Cutting chrysene into fragments: lower bounds in the Hubbard model

The molecule is C₁₈H₁₂, with the SMILES c1ccc2c(c1)ccc1c3ccccc3ccc21. Its 18 carbons, numbered in that order, have one π orbital each, and the 21 bonds are 1–2–3–4–5–6, 7–8–…–18, 1–6, 4–18, 5–7, 9–18 and 10–15. The Hamiltonian is H = −t Σ hᵢⱼ + U Σ nᵢ↑nᵢ↓, where hᵢⱼ = Σσ (c†ᵢσ cⱼσ + h.c.) hops along a bond. Here t = 1 and U = 4, so energies are in units of t.

We bound E₀, the lowest energy of this finite lattice model with 18 π electrons, using interacting pieces of at most six atoms.

Bounds are rounded outwards (lower ones down, upper ones up), unless marked “about”. Gaps and percentages come from the printed numbers.

From above, the best determinant found, which breaks spin symmetry with |n↑ − n↓| up to 0.77, gives −9.690 and a matrix-product state of bond dimension 200 gives E₀ ≤ −11.881, with a hopping energy of −20.4. For a lower bound, put xᵢ = nᵢ − 1 and qᵢ = xᵢ²/2. Since Σxᵢ = 0, the on-site terms equal 4Σqᵢ. If H is cut into pieces, E₀ is at least the sum of their lowest eigenvalues, each taken over all electron numbers N and spins S (Anderson's bound).

Start with the hexagons. Each term is shared equally among those of the four pieces that contain it. Like pieces share a row.

piece | how many | N, S | energy ≥
−(h₁₂ + h₁₆ + h₂₃ + h₃₄ + h₅₆) − (1/2)h₄₅ + 4(q₁ + q₂ + q₃ + q₆) + 2(q₄ + q₅) | 2 | 6, 0 | −3.688
−(1/2)(h₄₅ + h₉,₁₈) − (h₄,₁₈ + h₅₇ + h₇₈ + h₈₉) + 2(q₄ + q₅ + q₉ + q₁₈) + 4(q₇ + q₈) | 2 | 6, 0 | −3.833

So E₀ ≥ −2×3.688 − 2×3.833 = −15.042. The pieces' ground states disagree: ⟨h₄₅⟩ is 0.61 in {4, 5, 7, 8, 9, 18} but 0.77 in {1, 2, 3, 4, 5, 6} (the symmetry-averaged trial state has 0.96), and ⟨q₉⟩ is 0.129 in {4, 5, 7, 8, 9, 18} but 0.154 in {9, 10, 15, 16, 17, 18} (the trial state has 0.134). Moving a little of a term to the piece where it contributes the higher energy raises the sum.

The next table tunes the shares, then adds a free-electron piece that spans the whole graph (its minimum is −Σ|one-electron levels|), and then lets overlapping pieces trade terms Sᵢ·Sⱼ, xᵢxⱼ and longer hops that cancel in the sum.

pieces | how many | atoms in each | equal | tuned | free piece | trades | gap/hopping energy | seconds
bonds | 21 | 2 | −27.77 | −27.70 | −20.91 | −20.91 | 44% | 2.3
stars (an atom and its neighbours) | 18 | 3–4 | −16.58 | −14.49 | −14.49 | −14.44 | 13% | 3.1
connected triples | 30 | 3 | −18.26 | −16.62 | −16.22 | −16.21 | 21% | 5.7
hexagons | 4 | 6 | −15.05 | −15.00 | −14.71 | −14.63 | 13% | 3.9
connected sets of four | 50 | 4 | −18.18 | −14.13 | −14.13 | −13.59 | 8.4% | 29
bonds with all their neighbours | 21 | 4–6 | −16.25 | −13.80 | −13.80 | −13.24 | 6.7% | 36

For the bonds with all their neighbours, the three steps remove 56%, 0% and 13% of the equal shares' gap. The stars end above the hexagons, although the latter have up to six atoms. Without the free piece, the tuned bonds do worse than simply dropping U, which gives about −25.19.

Here is a whole certificate on the bonds with all their neighbours, with the shares from the column “tuned” rounded. Three pieces are left with no terms. Copies are images under the twofold symmetry of H. A piece's slack is its mean in the symmetry-averaged trial state less its bound.

piece | copies | N, S | energy ≥ | slack
−0.4h₁₂ − 0.65h₂₃ − 0.15h₃₄ + 0.5q₁ + 2.65q₂ + 1.8q₃ − 0.15q₄ | 2 | 3, 1/2 or 5, 1/2 | −0.839 | 0.107
−0.1h₁₂ − 0.05(h₁₆ + h₂₃) + 0.35(q₁ + q₂) + 0.05(q₃ + q₆) | 2 | 4, 0 | −0.137 | 0.016
−0.5h₁₂ − 0.8h₁₆ − 0.25h₅₆ + 3q₁ + 0.65q₂ − 0.2q₅ + 2.5q₆ | 2 | 4, 0 | −1.087 | 0.122
−0.15h₁₆ − 0.1(h₄₅ + h₅₇) − 0.25h₅₆ + 0.15q₁ + 0.85q₅ + 0.95q₆ + 0.1q₇ | 2 | 5, 1/2 | −0.387 | 0.057
−0.3(h₂₃ + h₄₅ + h₄,₁₈) − 0.6h₃₄ + 0.35q₂ + 1.95q₃ + 2.35q₄ + 0.05(q₅ + q₁₈) | 2 | 5, 1/2 | −0.983 | 0.149
−0.1(h₃₄ + h₅₆ + h₅₇) − 0.15h₄₅ − 0.05h₄,₁₈ + 0.05(q₃ + q₆ + q₇) + 0.6q₄ + 0.55q₅ | 2 | 6, 0 | −0.338 | 0.059
−0.15(h₃₄ + h₄₅ + h₉,₁₈ + h₁₇,₁₈) − 0.3h₄,₁₈ + 0.15q₃ + 1.2q₄ − 0.05q₅ + 0.05q₉ + 0.1q₁₇ + q₁₈ | 2 | 6, 0 | −0.576 | 0.100
−0.3h₄₅ − 0.4h₅₆ − 0.8h₅₇ − 0.45h₇₈ − 0.1q₄ + 2.8q₅ + 0.45q₆ + 3.15q₇ + 0.55q₈ | 2 | 4, 0 or 6, 0 | −1.231 | 0.193
−0.35(h₄,₁₈ + h₉,₁₈) − 0.55h₁₆,₁₇ − 0.85h₁₇,₁₈ + 0.1(q₄ + q₉) + 0.7q₁₆ + 3.35q₁₇ + 2.8q₁₈ | 2 | 5, 1/2 | −1.373 | 0.208

So E₀ ≥ −2×0.839 − 2×0.137 − 2×1.087 − 2×0.387 − 2×0.983 − 2×0.338 − 2×0.576 − 2×1.231 − 2×1.373 = −13.902. The slacks of all copies add up to 2.022, which is this certificate's gap up to rounding, and 21% of that lies in the piece on {4, 9, 16, 17, 18} and its image. The best entry in the table of all the cuts gives −13.24 ≤ E₀ ≤ −11.881.